Enclosing the natural occupation numbers of NaO

NaO has a bond of 2.05 Å, with z pointing from Na to O. Ĥ is the Coulomb Hamiltonian of 7 electrons (12 more are frozen) in 9 orbitals: 5σ² 6σ² 2π³ of Hartree–Fock (ROHF) in cc-pVTZ, and the 5 virtual combinations with the largest summed exchange integrals with them. Its rounded integrals define a finite-basis problem, not the continuum one. Energies are in mEh, with totals counted from E(ROHF) = −236.695 Eh. The spin-averaged Fock levels are 5σ −1045 (94% on O), 6σ −349 (98% on O), 2π −337/−70, 3π 4397/4466, 7σ 4437 and 1δ 4492/4511. Percentages are uncertified weights of orbitals on atoms and, below, of vectors in excitations i → a of the ROHF determinant (only the largest are listed).

ψ is the lowest of 1512 ²B₂ states (in C₂v), and n₁ ≥ … ≥ n₉ are the eigenvalues of its spin-summed one-electron density matrix. Given sharp floors L under its energy and β under the next level, bound them from the energies E and occupations of trial states φ: configuration interaction truncated by excitation rank. Bounds are rounded outwards. Widths are taken from the printed bounds; other table entries, intermediate steps and diagnostics use unrounded values.

As an exception, sums of occupations come from their rounded bounds. The margin (±) from Weyl's inequality is rounded up.

The second ²B₂ level (85% 2π → 3π), rounded down, is β = 3923. A verified Cholesky factorization of Ĥ − β plus a rank-one term proves that only ψ lies below it (this step needs the whole matrix, and is not timed below). A converged Temple bound gives L ≈ −47.941. By Eckart, the angle between φ and ψ has sin²θ ≤ (E − L)/(β − L). Half of any orbital's occupation is a probability, sin²α, and no measurement separates two states by more than their angle, so α moves by at most θ. By min–max this holds for each n_k.

CISD lies 0.26160 above L, so θ ≤ arcsin √(0.26160/3970.941) ≈ 0.008117. Its n₅ = 0.00209 has α = 0.0324, so ψ's lies between 2 sin²(0.0324 − θ) and 2 sin²(0.0324 + θ), in [0.0011, 0.0033]. Its n₃ = 1.99632 has α = 1.5279, so ψ's lies between 2 sin²(1.5279 − θ) and 2 sin²(1.5279 + θ), in [1.9948, 1.9976]. Weyl's inequality with the trace distance gives only n₅ = 0.0021 ± 0.0163, which does not even prove it positive. The last column divides by the uncertified true n₅ = 0.00213.
φ | dimension | ms to find φ | E − L | θ ≤ | true θ (uncertified) | n₃ of φ | of ψ | n₅ of φ | of ψ | width/n₅
ROHF | 1 | <0.1 | 47.9 | 0.111 | 0.079 | 2 | [1.975, 2] | 0 | [0, 0.025] | 12
CIS | 12 | 0.3 | 42.2 | 0.104 | 0.072 | 1.9989 | [1.967, 2] | 0.0011 | [0, 0.033] | 15
CISD | 105 | 1 | 0.262 | 0.00812 | 0.0043 | 1.9963 | [1.9948, 1.9976] | 0.0021 | [0.0011, 0.0033] | 1.0
CISDT | 447 | 18 | 0.103 | 0.00509 | 0.0025 | 1.9963 | [1.9953, 1.9972] | 0.0021 | [0.0015, 0.0029] | 0.66
CISDTQ | 1002 | 140 | 0.000352 | 0.000298 | 0.00013 | 1.9963 | [1.99621, 1.99632] | 0.0021 | [0.002095, 0.002174] | 0.037

With CISDTQ's θ ≤ 0.000298:
occupation | φ's natural orbital | in φ | α | in ψ
n₁ | 84% 5σ | 1.99694 | 1.53169 | [1.996896, 1.996991]
n₂ | 100% 2π | 1.99642 | 1.52845 | [1.99636, 1.99647]
n₃ | 84% 6σ | 1.99627 | 1.52757 | [1.99621, 1.99632]
n₄ | 100% 2π | 1.00023 | 0.78551 | [0.9996, 1.0009]
n₅ | 79% 1δ | 0.00213 | 0.03267 | [0.002095, 0.002174]
n₆ | 100% 3π | 0.00208 | 0.03226 | [0.002042, 0.002120]
n₇ | 100% 1δ | 0.00203 | 0.03189 | [0.001995, 0.002071]
n₈ | 100% 3π | 0.00197 | 0.03139 | [0.001932, 0.002008]
n₉ | 79% 7σ | 0.00193 | 0.03109 | [0.001895, 0.001970]

The weak occupations, from n₅ on, add up to [0.00995, 0.01035], while 7 less the others gives [0.0093, 0.0110]. Between 0.02 and 1.98, a common rule for choosing active orbitals, lies n₄, and provably no others. Lowering L by 0.1 would widen n₅ to [0.0015, 0.0029], by 1 to [0.0005, 0.0048] and by 10 to [0, 0.014].

Varying Na–O, with new orbitals, CISDTQ gives:
Na–O | E − L | β − L | θ ≤ | n₃ of φ | of ψ | n₅ of φ | of ψ
1.80 Å | 0.000348 | 4010 | 0.000295 | 1.9962 (6σ) | [1.99615, 1.99627] | 0.0021 (7σ) | [0.002085, 0.002162]
2.05 Å | 0.000352 | 3971 | 0.000298 | 1.9963 (6σ) | [1.99621, 1.99632] | 0.0021 (1δ) | [0.002095, 0.002174]
2.40 Å | 0.000348 | 3936 | 0.000298 | 1.9963 (2π) | [1.99629, 1.99640] | 0.0021 (1δ) | [0.002100, 0.002179]
2.80 Å | 0.000340 | 3900 | 0.000296 | 1.9963 (2π) | [1.99626, 1.99637] | 0.0021 (1δ) | [0.002105, 0.002183]
3.30 Å | 0.000332 | 3903 | 0.000292 | 1.9963 (2π) | [1.99624, 1.99635] | 0.0021 (1δ) | [0.002111, 0.002189]